Sturmian bounds for H₆⁵⁺ as a piece of the face-centred cubic lattice

Nuclei 1–6, each of charge 1, are fixed at (0,1,0), (1,1,1), (1,3,1), (2,0,1), (2,2,1) and (3,2,2), in units of 2.5/√2. An electron in ℝ³, at distances r₁, …, r₆ from them, has H = −½Δ − 1/r₁ − … − 1/r₆ in atomic units. We enclose its ground energy E.

Bounds are rounded outwards (lower ones down, upper ones up), and the ratios Mv/v up for E's lower bound and down for its upper one. Gaps and percentages of −E come from the printed bounds.

The point group Ci makes the sites within {1,6}, {2,5} and {3,4} equivalent. The table gives the distances Rᵢⱼ, the potential of the other charges Zⱼ, and ⟨H⟩ (rounded up) in each nucleus's own 1s orbital. Distances, overlaps and matrices are shown rounded, but used unrounded.
site | to 1 | to 2 | to 3 | to 4 | to 5 | to 6 | Σ Zⱼ/Rᵢⱼ | 1s energy
1 | 0 | 2.5 | 4.33 | 4.33 | 4.33 | 6.61 | 1.24 | −1.73
2 | 2.5 | 0 | 3.54 | 2.5 | 2.5 | 4.33 | 1.71 | −2.18
3 | 4.33 | 3.54 | 0 | 5.59 | 2.5 | 4.33 | 1.32 | −1.81
Site 2 gives E ≤ −2.18, and merging all 6 units of charge gives E ≥ −18.

In the inner product of −½Δ + k²/2, k/rᵢ = Σₙ Pᵢₙ/n, where Pᵢₙ projects on the n² Sturmians of shell n about site i (hydrogen orbitals, all with exponent k). So H ≥ −k²/2 exactly when K = Σ ZᵢPᵢₙ/n is at most k (Birman–Schwinger). Past shell N, replacing 1/n by 1/(N+1) raises K and gives a lower bound on E, while replacing it by 0 gives an upper bound. As Σₙ Pᵢₙ = 1, either leaves a finite matrix.

For N = 1, K ≤ 3 + ½Σ ZᵢPᵢ₁, and that sum's nonzero eigenvalues are those of Mᵢⱼ = S(Rᵢⱼ)Zⱼ, with the overlap S(R) = (1+kR)e^(−kR). For a positive v, the top one lies between the least and greatest (Mv)ᵢ/vᵢ (Collatz–Wielandt). At k = 3.55, S(2.5) = 0.0014 and the rest are under 0.0005. With v = 1 the greatest ratio is 1.005. So K ≤ 3 + 1.005/2 ≤ 3.55, and E ≥ −6.30125.
For the upper bound, K ≥ Σ ZᵢPᵢ₁. At k = 1.35, S(2.5) = 0.150, S(3.54) = 0.049, S(4.33) = 0.020, S(5.59) = 0.0045 and S(6.61) = 0.0013. Here are M, with its columns summed over equivalent sites, and a v:
M | 1,6 | 2,5 | 3,4 | v | Mv/v
1 | 1.001 | 0.170 | 0.040 | 4 | 1.389
2 | 0.170 | 1.150 | 0.199 | 8 | 1.358
3 | 0.040 | 0.199 | 1.005 | 5 | 1.353
So K reaches 1.353 ≥ 1.35, and E ≤ −0.91125.

More shells, with k tuned, give these bounds in interval arithmetic. Only functions invariant under Ci are needed, as the ground state is positive.
N | functions | tail 6/(N+1) | lower | upper | gap/(−E) | time
1 | 3 | 3 | −6.14 | −0.92 | 225% | 20 ms
2 | 15 | 2 | −3.60 | −1.28 | 100% | 20 ms
3 | 42 | 3/2 | −2.72 | −1.68 | 45% | 30 ms
4 | 90 | 6/5 | −2.46 | −2.00 | 20% | 30 ms
6 | 273 | 6/7 | −2.355 | −2.275 | 3.4% | 90 ms
8 | 612 | 2/3 | −2.338 | −2.309 | 1.2% | 0.4 s
12 | 1950 | 6/13 | −2.3307 | −2.3224 | 0.36% | 7.5 s
From N = 8 to 12 the gap falls like N^−3.1. The upper bound passes site 2's −2.18 by N = 6. An uncertified Ritz calculation in 294 Gaussians gives −2.3276.

A cut only misprices the weight beyond it. Here, uncertified, are the N = 12 trial state's weights ⟨Pᵢₙ⟩ in percent, the Gaussians' ⟨1/rᵢ⟩ = −∂E/∂Zᵢ, and the same derivative of the N = 2 lower bound.
site | n=1 | 2 | 3 | 4 | 5 | 6 | n>6 | ⟨1/rᵢ⟩ | at N=2
1 | 1.2 | 4.5 | 14.5 | 26.9 | 26.0 | 14.0 | 12.9 | 0.316 | 0.988
2 | 30.6 | 27.2 | 20.7 | 13.9 | 4.7 | 1.0 | 1.9 | 0.741 | 1.46
3 | 2.7 | 7.9 | 20.7 | 31.3 | 22.4 | 7.9 | 7.1 | 0.368 | 1.02
So ⟨−½Δ⟩ ≈ −2.328 + 2×0.316 + 2×0.741 + 2×0.368 ≈ 0.52. Cutting only some sites from 8 shells to 2 drops the lower bound from −2.338 to −2.704 for {1,6} (16% of −E), −2.638 for {3,4} (13%) and −2.433 for {2,5} (4.1%).

Changing the charge of {2,5}, at N = 8:
charge | E
0.25 | [−1.449, −1.421]
0.5 | [−1.695, −1.675]
0.75 | [−1.989, −1.970]
1 | [−2.338, −2.309]
1.25 | [−2.744, −2.687]
1.5 | [−3.21, −3.10]
E is concave in it, with slope −2⟨1/r₂⟩. So the chords from 1 to 0.75 and 1.25 prove 0.64 ≤ ⟨1/r₂⟩ ≤ 0.870.